The saturation field of the spin-½ Heisenberg ladder with unequal legs, and with four-spin exchange

Each cell n ∈ ℤ has spins aₙ and bₙ of length ½ (ħ = 1), and

H = H₀ − h Sᶻ_total, with H₀ = Σₙ [aₙ·aₙ₊₁ + 0.5 bₙ·bₙ₊₁ + 0.25 aₙ·bₙ − (aₙ·aₙ₊₁)(bₙ·bₙ₊₁)].

Bracket h_sat, the least h at which the polarized state is a ground state.

Bounds and percentage ranges are rounded outwards (lower ends down, upper ends up), but values after ≈ are rounded to the nearest. Excesses come from the printed numbers.

The polarized state has ⟨H₀⟩ = 1/4 + 0.5 × 1/4 + 0.25 × 1/4 − 1/16 = 0.375 per cell. A magnon (one spin lowered by a step) of momentum k costs an eigenvalue of h + T, where the Hermitian matrix T has

T_aa = −0.875 + 0.75 cos k, T_bb = −0.375 + 0.25 cos k, T_ab = 0.125.

With u = cos k, det(h + T) = h² + uh − 1.25h + 0.1875u² − 0.5u + 0.3125. This is h(h − 0.25) at k = 0 and h² − 2.25h + 1 at k = π. Over all k, the largest root in h occurs at k = π. Below it a magnon lowers the energy, so h_sat ≥ h₁ = (9 + √17)/8 ≈ 1.64039.

N magnons that change H₀ by E prove h_sat ≥ −E/N. On Bloch sums of the magnon pairs a₁b₁, a₁b₂, b₁a₂ and b₁a₃ with momentum 0, H₀ changes by [[−2, 1, 1, 0], [1, −1.5, −0.25, 0], [1, −0.25, −1.5, 0.5], [0, 0, 0.5, −1.25]], with lowest level at most −3.3233, so h_sat ≥ 1.6616, above h₁. Each row below limits the span from the first magnon to the last, in sites ordered a₁, b₁, a₂, …, which cramps the larger N.

N | greatest span | states | momentum | mean span | h_sat ≥ | above h₁?
2 | 48 | 96 | 0 | 1.7 | 1.6862 | yes
3 | 24 | 552 | π | 12.4 | 1.6587 | yes
4 | 16 | 1120 | 0 | 10.2 | 1.6508 | yes
5 | 12 | 990 | π | 9.9 | 1.5104 | no
6 | 12 | 1584 | 0 | 10.4 | 1.4227 | no

The two magnons favour a₁b₁ (48%), a₁b₂ (23%) and b₁a₂ (23%), with the rest spread over other configurations.

From above, H is the sum of the translates of

K = a₁·a₂ + (1/2) b₁·b₂ + (1/8) (a₁·b₁ + a₂·b₂) − (a₁·a₂)(b₁·b₂) − h[(1/2) (aᶻ₁ + aᶻ₂ + bᶻ₁ + bᶻ₂)],

whose polarized state lies below all its states with 1, 2, 3 and 4 magnons beyond h ≈ 1.640, 2.069, 0.547 and 0.000, so h_sat ≤ 2.069. Longer runs of sites, and added terms that cancel between translates, give these upper bounds:

best cluster tried of each length | equal shares | best terms added | excess over 1.6862 | time
a₁…b₂ | 2.069 | 2.069 | 23% | 0.03 s
a₁…a₃ | 2.091 | 1.795 | 6.5% | 0.04 s
a₁…b₃ | 2.082 | 1.781 | 5.6% | 0.05 s
a₁…a₄ | 2.049 | 1.713 | 1.6% | 0.09 s
a₁…b₄ | 2.035 | 1.713 | 1.6% | 0.2 s
a₁…a₅ | 1.994 | 1.6942 | 0.47% | 1 s

So 1.6862 ≤ h_sat ≤ 1.6942, which exceeds h₁ by 2.7 to 3.3%. The lower bound comes from the row with N = 2 and greatest span 48, and the upper from the row a₁…a₅, by separate certificates that are not printed.

With coupling g on (aₙ·aₙ₊₁)(bₙ·bₙ₊₁), and 2, 3 and 4 magnons kept within spans of only 32, 16 and 10 sites, which can understate or hide their binding:

g | h₁ | reached at | from 2 to 4 magnons | best upper bound on a₁…b₄
−0.25 | (12 + √17)/8 ≈ 2.0154 | k = π | not needed | 2.0154
−0.5 | (11 + √17)/8 ≈ 1.8904 | k = π | not needed | 1.8904
−1.5 | (7 + √17)/8 ≈ 1.3904 | k = π | 1.8219 (N = 2) | 1.8337
−2 | (5 + √17)/8 ≈ 1.1404 | k = π | 1.9737 (N = 2) | 1.9778
−3 | (1 + √17)/8 ≈ 0.6404 | k = π | 2.2958 (N = 2) | 2.2959